A two-dimensional donor in a half disc: hypervirial bounds

In effective atomic units, H = −½∇² − 1/r acts in the 2D continuum region r < 5, 0 < φ < π, with ψ = 0 at r = 5 and ψ = 0 on the flat part of the boundary. Use moments of the density to locate E, the second level with the angular factor sin φ, and its force on the wall at r = R = 5, meaning −∂E/∂R at fixed potential. Levels are counted within that sector.

Bounds, including intermediate ones, are rounded outwards (lower ones down, upper ones up). Gaps come from the printed numbers.

With r = 5x and e = 50E, u = √r × (radial function) obeys −u″ + Qu = eu, where Q = (3/4)/x² − 10/x. Let ∫u² dx = 1 and w = u′(1)². For g(0) = 0, the commutator with g∂ + ∂g gives ⟨Dg⟩ = g(1)w, where Dg = ½g‴ + 2(e − Q)g′ − Q′g. So
  g = x: w = 2e + 10⟨1/x⟩
  g = x²: w = 4e⟨x⟩ − (3/2)⟨1/x⟩ + 30
  g = x³: w = 6e⟨x²⟩ + 50⟨x⟩
  g = x⁴: w = 8e⟨x³⟩ + (15/2)⟨x⟩ + 70⟨x²⟩
  g = x⁵: w = 10e⟨x⁴⟩ + 24⟨x²⟩ + 90⟨x³⟩
  g = x⁶: w = 12e⟨x⁵⟩ + (105/2)⟨x³⟩ + 110⟨x⁴⟩
  g = x⁷: w = 14e⟨x⁶⟩ + 96⟨x⁴⟩ + 130⟨x⁵⟩
  g = x⁸: w = 16e⟨x⁷⟩ + (315/2)⟨x⁵⟩ + 150⟨x⁶⟩
If Dg > 0 inside and g(1) ≤ 0, the two sides have opposite signs, so no level has that e. Dg is linear in e, so checking two energies excludes all between. The windows below are placed knowing the levels, from local-energy bounds.

g = x − 25x² + 142x³ − 328x⁴ + 366x⁵ − 198x⁶ + 42x⁷ has g(1) = 0 and
  x·Dg = e(2x − 100x² + 852x³ − 2624x⁴ + 3660x⁵ − 2376x⁶ + 588x⁷) + 95/2 − 750x + 4640x² − 14176x³ + 22545x⁴ − 17748x⁵ + 5460x⁶.
At e = 0 that is 95/2 − 750x + 4640x² − 14176x³ + 22545x⁴ − 17748x⁵ + 5460x⁶, which stays above 0.11 on 0 < x < 1, coming closest near x = 0.47.
At e = 3 that is 95/2 − 744x + 4340x² − 11620x³ + 14673x⁴ − 6768x⁵ − 1668x⁶ + 1764x⁷, which stays above 0.44 on 0 < x < 1, coming closest near x = 0.58.
This excludes 0 ≤ e ≤ 3.

g = x + 5x² − 195x³ + 1022x⁴ − 2255x⁵ + 2484x⁶ − 1355x⁷ + 293x⁸ has g(1) = 0 and
  x·Dg = e(2x + 20x² − 1170x³ + 8176x⁴ − 22550x⁵ + 29808x⁶ − 18970x⁷ + 4688x⁸) + 5/2 + 150x − 2085x² + 17420x³ − 72540x⁴ + 143160x⁵ − (260005/2)x⁶ + 43950x⁷.
At e = 8 that is 5/2 + 166x − 1925x² + 8060x³ − 7132x⁴ − 37240x⁵ + (216923/2)x⁶ − 107810x⁷ + 37504x⁸, which stays above 0.55 on 0 < x < 1, coming closest near x = 0.54.
At e = 13 that is 5/2 + 176x − 1825x² + 2210x³ + 33748x⁴ − 149990x⁵ + (515003/2)x⁶ − 202660x⁷ + 60944x⁸, which stays above 1.2 on 0 < x < 1, coming closest near x = 0.67.
This excludes 8 ≤ e ≤ 13.

g = −x² − 19x³ + 306x⁴ − 1550x⁵ + 3931x⁶ − 5614x⁷ + 4595x⁸ − 2017x⁹ + 369x¹⁰ has g(1) = 0 and
  x·Dg = e(−4x² − 114x³ + 2448x⁴ − 15500x⁵ + 47172x⁶ − 78596x⁷ + 73520x⁸ − 36306x⁹ + 7380x¹⁰) + 3/2 − 30x + 1345x² − 15780x³ + (133755/2)x⁴ − 106534x⁵ − (12215/2)x⁶ + 205170x⁷ − (430063/2)x⁸ + 70110x⁹.
At e = 37 that is 3/2 − 30x + 1197x² − 19998x³ + (314907/2)x⁴ − 680034x⁵ + (3478513/2)x⁶ − 2702882x⁷ + (5010417/2)x⁸ − 1273212x⁹ + 273060x¹⁰, which stays above 0.17 on 0 < x < 1, coming closest near x = 0.18.
At e = 39 that is 3/2 − 30x + 1189x² − 20226x³ + (324699/2)x⁴ − 711034x⁵ + (3667201/2)x⁶ − 2860074x⁷ + (5304497/2)x⁸ − 1345824x⁹ + 287820x¹⁰, which stays above 0.24 on 0 < x < 1, coming closest near x = 0.82.
This excludes 37 ≤ e ≤ 39.

Local-energy bounds show that the second level is the only one between e = 13 and 37, with the next Δ ≈ 51.0 higher. For each degree of g, linear programs extend chains of excluded windows inwards from those two values until the steps become small, each aimed part of the way to the known level and checked exactly. On what is left, any g with g(1) = 1 puts w between the extremes of Dg.
degree | new windows | e ≥ | e ≤ | gap/Δ | w ≥ | w ≤ | seconds
4 | 0 | 13 | 37 | 0.47 | 53 | 109 | 0.06
6 | 0 | 13 | 37 | 0.47 | 53 | 105 | 0.09
8 | 2 | 16 | 37 | 0.41 | 61 | 104 | 0.2
10 | 17 | 21.1 | 22.4 | 0.025 | 70.5 | 73.1 | 0.5
12 | 10 | 21.43 | 21.90 | 0.0092 | 71.21 | 72.16 | 0.5
14 | 13 | 21.52 | 21.78 | 0.0051 | 71.39 | 71.92 | 0.7
16 | 6 | 21.64 | 21.77 | 0.0025 | 71.64 | 71.89 | 0.6
The best of these give 0.4328 ≤ E ≤ 0.4354, and the force w/(2R³) = w/250 lies between 0.2865 and 0.2876.

The eigenfunction has e ≈ 21.737, ⟨1/x⟩ ≈ 2.8365, ⟨x⟩ ≈ 0.53013 and ⟨x²⟩ ≈ 0.34758 (uncertified), so the first relation reads w ≈ 43.474 + 28.365 ≈ 71.8.